Freezing one spin at a time: a lower bound for a C₁₄H₁₄ dication with one hexagon in the Hubbard model

The neutral parent is C₁₄H₁₄, with the SMILES [CH2]C(=C)C(C=C)=C([CH2])c1ccccc1. Its 14 carbons, numbered in that order, have one π orbital each, and the 14 bonds are 1–2–3, 4–5–6, 7–8, 9–10–11–12–13–14, 2–4, 4–7, 7–9 and 9–14. The Hamiltonian is H = −t Σ hᵢⱼ + U Σ nᵢ↑nᵢ↓, where hᵢⱼ = Σσ (c†ᵢσ cⱼσ + h.c.) hops along a bond. Here t = 1 and U = 3, so energies are in units of t.

We bound E₀, the lowest energy of this finite lattice model with 12 π electrons, from below using only 14×14 matrices.

Bounds are rounded outwards (lower ones down, upper ones up), unless marked “about”. Gaps and percentages come from the printed numbers.

The Hückel levels are ±2.305, ±1.959, ±1.414, ±1.156, ±1, ±0.717 and 0 (twice), so 12 free electrons close a shell below a gap of 0.717. Minimizing the one-body part and the interaction separately gives about −17.10. From above, the best determinant found, with Sᶻ = 1, gives −9.557 and a matrix-product state of bond dimension 200 gives E₀ ≤ −10.966, a correlation energy of 1.409.

Every multiplet has a state with six electrons of each spin. Write H = H↑ + H↓, where H↑ has the up spins' one-body terms and half of the interaction. The down electrons don't move in H↑ (a Falicov–Kimball model), so its minimum is found by freezing them on six atoms, raising those by 1.5, and filling the lowest six levels. H↓ has the same minimum. There are 3,003 patterns, in 1,355 symmetry classes, and all were bounded in interval arithmetic in 0.1 s. These are the lowest eight and the highest two. A bond is cut if just one of its ends holds a frozen electron.

frozen on | equivalent patterns | bonds cut | moving electrons there | energy ≥
{1, 3, 4, 6, 8, 11} | 2 | 9 | 0.99 | −6.3731
{1, 3, 4, 6, 8, 9} | 1 | 10 | 1.01 | −6.3615
{1, 3, 4, 6, 8, 10} | 2 | 9 | 1.02 | −6.3419
{1, 3, 4, 6, 8, 12} | 1 | 9 | 1.02 | −6.3396
{1, 3, 6, 8, 11, 13} | 1 | 8 | 0.97 | −6.3117
{1, 3, 6, 8, 9, 11} | 2 | 9 | 1.00 | −6.2945
{1, 3, 6, 8, 10, 12} | 2 | 8 | 1.00 | −6.2697
{1, 3, 6, 8, 10, 14} | 1 | 8 | 1.02 | −6.2542
{2, 7, 9, 10, 11, 14} | 2 | 7 | 0.89 | −4.8249
{2, 7, 9, 10, 11, 12} | 2 | 7 | 0.85 | −4.8073

With {1, 3, 4, 6, 8, 11} frozen, the filled levels are −2.083, −1.501, −1.150, −0.677, −0.616 and −0.345, and the next is 1.053. Before rounding, the filled levels add up to the table's first energy, so E₀ ≥ 2×(−6.3731) = −12.7462. That closes 71% of the distance from −17.10 to the upper bound and leaves 126% of the correlation energy.

Nothing yet makes the frozen and the moving electrons share one density, as the two spins do at Sᶻ = 0 in any multiplet. Adding Σ wᵢ(nᵢ↑ − nᵢ↓) to H↑ and subtracting it from H↓ leaves H unchanged, and keeps the halves mirror images. A moving electron now pays wᵢ and a frozen one −wᵢ. The table gives mean densities per spin and atom for the pattern above, each rounded on its own, and tuned values of w, with w₁ = 0.

equivalent atoms | frozen | moving | trial state | w
1, 3 | 1 | 0.11 | 0.46 | 0
2 | 0 | 0.71 | 0.45 | 0.21
4 | 1 | 0.23 | 0.36 | 0.1
5 | 0 | 0.75 | 0.44 | 0.17
6 | 1 | 0.16 | 0.41 | 0.05
7 | 0 | 0.71 | 0.42 | 0.18
8 | 1 | 0.14 | 0.40 | 0.03
9 | 0 | 0.48 | 0.41 | 0.2
10, 14 | 0 | 0.62 | 0.44 | 0.17
11, 13 | 1/2 | 0.37 | 0.46 | 0.18
12 | 0 | 0.62 | 0.41 | 0.17

lowest patterns now | bonds cut | filled levels' sum ≥ | Σw over the pattern | energy ≥
{1, 2, 5, 6, 7, 10} | 8 | −5.0484 | 0.78 | −5.8284
{1, 2, 5, 7, 8, 10} | 8 | −5.0682 | 0.76 | −5.8282
{1, 3, 4, 10, 12, 14} | 11 | −5.2170 | 0.61 | −5.8270
{1, 3, 6, 7, 10, 14} | 10 | −5.2558 | 0.57 | −5.8258
{1, 3, 4, 9, 11, 13} | 12 | −5.1653 | 0.66 | −5.8253
{1, 5, 7, 8, 10, 14} | 9 | −5.1039 | 0.72 | −5.8239

So E₀ ≥ 2×(−5.8284) = −11.6568, and the gap shrinks by 61%, to 49% of the correlation energy. For other U and electron numbers N the same steps give:

U | N | a lowest pattern at w = 0 | bonds cut | E₀ ≥ | with tuned w | E₀ ≤ (determinant)
−4 | 12 | {2, 5, 7, 10, 12, 14} | 14 | −33.235 | −32.749 | −30.480
0.5 | 12 | {1, 3, 4, 6, 8, 11} | 9 | −16.152 | −15.828 | −15.744
2 | 12 | {1, 3, 4, 6, 8, 11} | 9 | −13.870 | −12.879 | −11.724
4 | 12 | {1, 3, 4, 6, 8, 11} | 9 | −11.863 | −10.774 | −8.086
8 | 12 | {1, 3, 6, 8, 11, 13} | 8 | −9.835 | −8.791 | −5.489
16 | 12 | {1, 3, 6, 8, 11, 13} | 8 | −8.457 | −7.579 | −4.422
3 | 10 | {1, 3, 5, 6, 8} | 4 | −13.441 | −12.270 | −10.390
3 | 14 | {2, 4, 6, 8, 9, 11, 13} | 13 | −10.386 | −10.386 | −8.183